Can H₁₁¹⁰⁺ as a centred pentagonal prism hold together at any size?

Nucleus 1 (charge 1) is at (0,0,0); nuclei 2–6 (charge 1) are at height z = 0.8a, 0.85a from the z axis, at azimuths 0°, 72°, …, 288°; nuclei 7–11 (charge 1) are at height z = −0.8a, 0.85a from the z axis, at azimuths 0°, 72°, …, 288°. They are held fixed. An electron in ℝ³, at distances r₁, …, r₁₁ from them, has H = −½Δ − 1/r₁ − … − 1/r₁₁ in atomic units. Does its ground energy E(a), plus the nuclear repulsion, ever fall below hydrogen's −0.5? If the charges are multiplied by t, below which t* does some size fall under the scaled atom's −0.5t²?

Bounds are rounded outwards (lower ones down, upper ones up), with coefficients of −1/a² rounded up and sizes after "up to" rounded down. The gap comes from the printed bounds.

The point group D₅h makes the sites within {2–11} equivalent. The repulsion is u/a with u = 10/0.999 + 10/1.17 + 5/1.6 + 10/1.62 + 10/1.89 + 10/2.27, which with exact distances is between 37.5 and 37.6. So H₁₁¹⁰⁺ can be bound only where B = a(−0.5 − E) exceeds u.

Large a. For any vector field F, ‖∇ψ + Fψ‖² ≥ 0 shows that E is above the least value of W = potential + ½div F − ½F². Take F radial, of size Z(1 − r²/(0.49a)²), within 0.49a of each nucleus Z, and zero elsewhere. There the other charges Z′, at distances xa, attract by at most Φ/a + Gr/a², with Φ = Σ Z′/x and G = Σ Z′/(x(x − 0.49)). So W ≥ −Z²/2 − Φ/a − Gr/a² + (Z²r²/2 − 2Zr)/(0.49a)². Minimizing over r leaves −Z²/2 − Φ/a − (2 + 0.2401G/Z)²/(0.4802a²). Outside, W is harmonic, and it jumps up on leaving a sphere, so it is no lower. With exact distances and Φ and G rounded up, E is above the least of these:
site 1: Φ = 10/1.17 ≈ 8.57 and G = 10/(1.17×0.677) ≈ 12.65, giving −0.5 − 8.57/a − 52.9/a²;
site 2: Φ = 2/0.999 + 1/1.17 + 1/1.6 + 2/1.62 + 2/1.89 + 2/2.27 ≈ 6.66 and G = 2/(0.999×0.509) + 1/(1.17×0.677) + 1/(1.6×1.11) + 2/(1.62×1.13) + 2/(1.89×1.40) + 2/(2.27×1.78) ≈ 8.11, giving −0.5 − 6.66/a − 32.5/a².

Small a. E rises with a (Lieb–Simon) from the united atom's −60.5, so B ≤ u up to a = 37.5/60 ≥ 0.62. Birman–Schwinger floors carry that on. They keep one shell of Sturmians a site, and overstate the attraction by giving all later shells the next one's strength, 1/2:
E(0.62) ≥ −19.2 covers a ≤ 37.5/18.7, so up to 2.
From 2 on, the large-a formula gives B ≤ 35.1 ≤ 37.5. So no size of this H₁₁¹⁰⁺ is bound. It takes one step with one shell (9 ms) and one step with 2 shells (10 ms).

Charges times t, at size a/t, have t² times the energy and t³ times the repulsion, so t* = sup B/u. (Below it the cluster beats one atom and bare nuclei, though it may still break up in other ways.) The floors below use 16 shells, or where starred Neumann bracketing with a sphere around each nucleus. Between rows E rises, and a²E lies above its chord, being a minimum of functions linear in a. That gives a ceiling on B throughout the stretch from the row before. The last column, from Gaussians, is uncertified.
a | E ≥ | B ≤ | B ≤, throughout | B ≈
0.5 | −14.93 | 7.22 | 7.47 | 7.21
1 | −8.604 | 8.11 | 8.11 | 8.10
1.5 | −6.109 | 8.42 | 8.42 | 8.41
2 | −4.769 | 8.54 | 8.54 | 8.54
2.5 | −3.934 | 8.59 | 8.59 | 8.58
3 | −3.367 | 8.61 | 8.61 | 8.59
4 | −2.651 | 8.61 | 8.64 | 8.58
5 | −2.225 | 8.63 | 8.65 | 8.57
6 | −1.945 | 8.67 | 8.68 | 8.57
8 | −1.609 | 8.88 | 8.89 | 8.57
10 | −1.429 | 9.29 | 9.29 | 8.57
12 | −1.332 | 9.99 | 9.99 | 8.57
15 | −1.271* | 11.57 | 11.57 | 8.57
20 | −1.047* | 10.94 | 11.57 | 8.57
Beyond 20, the large-a formula gives B ≤ 11.22. At a = 3 a Sturmian trial function has E ≤ −3.36, so B reaches 8.58. The ceiling 11.57 comes from 15 ≤ a ≤ 20, where B is really about 8.57, so most of the slack there is in the floors. So 8.58/37.6 ≤ t* ≤ 11.57/37.5, or t* is in [0.228, 0.309], a gap of 36% of the lower end.